A one-dimensional cluster A₂B₂C with contact forces

The real line holds two bosons A of mass 1, two bosons B of mass 1 and one particle C of mass 1. H = Σpᵢ²/2mᵢ + Σgᵢⱼδ(xᵢ − xⱼ) over ten pairs (ħ = 1), where g(AA) = 1, g(AB) = −2, g(AC) = 0, g(BB) = 0 and g(BC) = −1. Is A₂B₂C stable, and where is the bottom E of its spectrum?

Decimal bounds, including those on the margin of stability, are rounded outwards (lower ones down, upper ones up). Percentages come from the printed bounds.

A pair of reduced mass μ has the cusp exp(−κ|x|), with κ = −μg: κ(AA) = −1 × 1/2 = −1/2, κ(AB) = 2 × 1/2 = 1, κ(AC) = 0 × 1/2 = 0, κ(BB) = 0 × 1/2 = 0 and κ(BC) = 1 × 1/2 = 1/2. So AB is bound at −½ × 1 × 2 = −1 and BC is bound at −½ × 1/2 × 1 = −1/4.

Hall–Post: the internal kinetic energy is the sum of the pairs' relative ones with weights (mᵢ + mⱼ)/5, and each weight divides that pair's energy. Dropping the AA repulsion leaves E ≥ −4 × 1/(2/5) − 2 × (1/4)/(2/5) = −45/4 = −11.2500.

Barta: E is at least the least Hψ/ψ of any positive ψ. The product ψ of the ten cusps cancels every δ, and decays in each gap at the rate a = Σκ of the pairs spanning it. With vᵢ = −∂ᵢ ln ψ/mᵢ, the 16 orderings up to reflection have
ordering | a | v | Hψ/ψ = −Σ½mv² | probability
AABBC | 3/2, 4, 5/2, 1 | −3/2, −5/2, 3/2, 3/2, 1 | −7 | 75/1076
AABCB | 3/2, 4, 5/2, 5/2 | −3/2, −5/2, 3/2, 0, 5/2 | −17/2 | 15/538
AACBB | 3/2, 4, 5, 5/2 | −3/2, −5/2, −1, 5/2, 5/2 | −11 | 15/1076
ABABC | 3/2, 2, 5/2, 1 | −3/2, −1/2, −1/2, 3/2, 1 | −3 | 75/538
ABACB | 3/2, 2, 5/2, 5/2 | −3/2, −1/2, −1/2, 0, 5/2 | −9/2 | 15/269
ABBAC | 3/2, 2, 5/2, 1 | −3/2, −1/2, −1/2, 3/2, 1 | −3 | 75/538
ABBCA | 3/2, 2, 5/2, 3/2 | −3/2, −1/2, −1/2, 1, 3/2 | −3 | 25/269
ABCAB | 3/2, 2, 2, 5/2 | −3/2, −1/2, 0, −1/2, 5/2 | −9/2 | 75/1076
ABCBA | 3/2, 2, 2, 3/2 | −3/2, −1/2, 0, 1/2, 3/2 | −5/2 | 125/2152
ACABB | 3/2, 5/2, 5, 5/2 | −3/2, −1, −5/2, 5/2, 5/2 | −11 | 6/269
ACBAB | 3/2, 5/2, 2, 5/2 | −3/2, −1, 1/2, −1/2, 5/2 | −5 | 15/269
BAABC | 5/2, 2, 5/2, 1 | −5/2, 1/2, −1/2, 3/2, 1 | −5 | 45/538
BAACB | 5/2, 2, 5/2, 5/2 | −5/2, 1/2, −1/2, 0, 5/2 | −13/2 | 9/269
BABAC | 5/2, 2, 5/2, 1 | −5/2, 1/2, −1/2, 3/2, 1 | −5 | 45/538
BACAB | 5/2, 2, 2, 5/2 | −5/2, 1/2, 0, −1/2, 5/2 | −13/2 | 45/2152
BBAAC | 5/2, 5, 5/2, 1 | −5/2, −5/2, 5/2, 3/2, 1 | −11 | 9/269
The least value, in AACBB, ACABB and BBAAC, proves E ≥ −11. The probabilities go as 1/Πa, halved for ABCBA and BACAB with no separate mirror image, and averaging gives E ≤ −5149/1076 ≤ −4.7853.

The v need not be a gradient. Squaring ∂ᵢ + mᵢvᵢ proves E ≥ −max Σ½mv² whenever the separation speeds of two neighbours, before and after their exchange, add up to at least −2g: −2 for AA, 4 for AB, 0 for AC, 0 for BB and 2 for BC. The optimum rounds to this, with v reversed and negated in mirror images.
ordering | v | Σ½mv²
AABBC | −1.23, −2.23, 1.07, 1.07, 1.32 | 5.259
AABCB | −1.09, −2.09, 0.88, 0.27, 2.02 | 5.24195
AACBB | −0.78, −1.78, −0.88, 1.73, 1.73 | 5.2685
ABABC | −2.21, −0.82, −0.12, 1.62, 1.52 | 5.25285
ABACB | −1.99, −0.85, 0.18, 0.29, 2.39 | 5.2556
ABBAC | −2.3, −0.39, −0.39, 1.87, 1.2 | 5.26555
ABBCA | −2.37, −0.32, −0.32, 1.16, 1.83 | 5.2581
ABCAB | −2.07, −0.68, 0.22, 0.11, 2.4 | 5.2839
ABCBA | −2.23, −0.52, 0, 0.52, 2.23 | 5.2433
ACABB | −0.98, −0.79, −1.69, 1.74, 1.74 | 5.2479
ACBAB | −1.7, −1.17, −0.07, 0.5, 2.45 | 5.25815
BAABC | −2.37, 0.24, −0.76, 1.59, 1.32 | 5.2613
BAACB | −2.28, 0.58, −0.42, −0.07, 2.2 | 5.27805
BABAC | −2.48, −0.39, 0.04, 1.69, 1.16 | 5.2529
BACAB | −2.26, 0.35, 0, −0.35, 2.26 | 5.2301
BBAAC | −1.7, −1.7, 1.87, 0.87, 0.68 | 5.2481
In ABBAC, for instance, AB has 1.91 + 2.09 = 4 with BABAC, BB has 2 × 0 = 0, BA has 2.26 + 1.74 = 4 with ABABC and AC has −0.67 + 0.67 = 0 with ABBCA. Hence E ≥ −5.2839.

For an upper bound, let the rate in a gap depend freely on the two groups that it separates: a = 1.8 for A–AB₂C, 2.4 for B–A₂BC, 1.2 for C–A₂B₂, 3.8 for A₂–B₂C, 2.4 for AB–ABC, 2.7 for AC–AB₂, 4.4 for B₂–A₂C and 2.7 for BC–A₂B.
ordering | probability | v | Σ½mv² | contacts Σga
AABBC | 0.0742 | −1.8, −2, 1.1, 1.5, 1.2 | 6.070 | 1.8 − 7.6 − 1.2 = −7
AABCB | 0.0371 | −1.8, −2, 1.1, 0.3, 2.4 | 7.150 | 1.8 − 7.6 − 2.7 − 2.4 = −10.9
AACBB | 0.0228 | −1.8, −2, −0.6, 2, 2.4 | 8.680 | 1.8 − 4.4 = −2.6
ABABC | 0.1175 | −1.8, −0.6, −0.3, 1.5, 1.2 | 3.690 | −3.6 − 4.8 − 5.4 − 1.2 = −15
ABACB | 0.0587 | −1.8, −0.6, −0.3, 0.3, 2.4 | 4.770 | −3.6 − 4.8 − 2.4 = −10.8
ABBAC | 0.1175 | −1.8, −0.6, −0.3, 1.5, 1.2 | 3.690 | −3.6 − 5.4 = −9
ABBCA | 0.0783 | −1.8, −0.6, −0.3, 0.9, 1.8 | 3.870 | −3.6 − 2.7 = −6.3
ABCAB | 0.0661 | −1.8, −0.6, 0, 0, 2.4 | 4.680 | −3.6 − 2.4 − 4.8 = −10.8
ABCBA | 0.0440 | −1.8, −0.6, 0, 0.6, 1.8 | 3.600 | −3.6 − 2.4 − 2.4 − 3.6 = −12
ACABB | 0.0320 | −1.8, −0.9, −1.7, 2, 2.4 | 8.350 | −8.8
ACBAB | 0.0587 | −1.8, −0.9, 0.3, 0, 2.4 | 4.950 | −2.7 − 4.8 − 4.8 = −12.3
BAABC | 0.0881 | −2.4, 0, −0.3, 1.5, 1.2 | 4.770 | −4.8 + 2.4 − 5.4 − 1.2 = −9
BAACB | 0.0440 | −2.4, 0, −0.3, 0.3, 2.4 | 5.850 | −4.8 + 2.4 − 2.4 = −4.8
BABAC | 0.0881 | −2.4, 0, −0.3, 1.5, 1.2 | 4.770 | −4.8 − 4.8 − 5.4 = −15
BACAB | 0.0248 | −2.4, 0, 0, 0, 2.4 | 5.760 | −4.8 − 4.8 = −9.6
BBAAC | 0.0481 | −2.4, −2, 1.7, 1.5, 1.2 | 8.170 | −8.8 + 2.7 = −6.1
The unrounded entries give E ≤ −5.0103, and sums of 3, 8 and 24 such functions, with identical particles told apart and then symmetrized, give −5.0358, −5.0864 and −5.0999 (3.0 s).

Against E ≤ −5.0999, relative gaps are 121% for Hall–Post, 116% for Barta and 3.1% for the unrounded v, whose bound is −5.2577 (30 ms). Dropping the AA repulsion lowers that to −5.976. Uncertified, the optimum's multipliers (and the trial state) give probability 0.091 (0.111) to ABABC, 0.094 (0.104) to ABBAC and 0.087 (0.092) to BABAC, the trial state's three likeliest orderings, while ⟨δ⟩ is 0.56 (0.67) for AA, 1.18 (1.16) for AB, 0.62 (0.66) for AC, 0.88 (0.89) for BB and 0.83 (0.82) for BC.

The same bound on the fragments gives thresholds of at least −4.2887 for C + A₂B₂, at least −2.9933 for A + AB₂C, at least −2.3102 for AB + ABC, at least −2.1436 for AC + AB₂, at least −2.1205 for B + A₂BC, at least −2.0519 for BC + A₂B, at least −0.5359 for A₂ + B₂C and 0 for B₂ + A₂C. So A₂B₂C is stable, by at least 0.8112, or about 16% of |E|.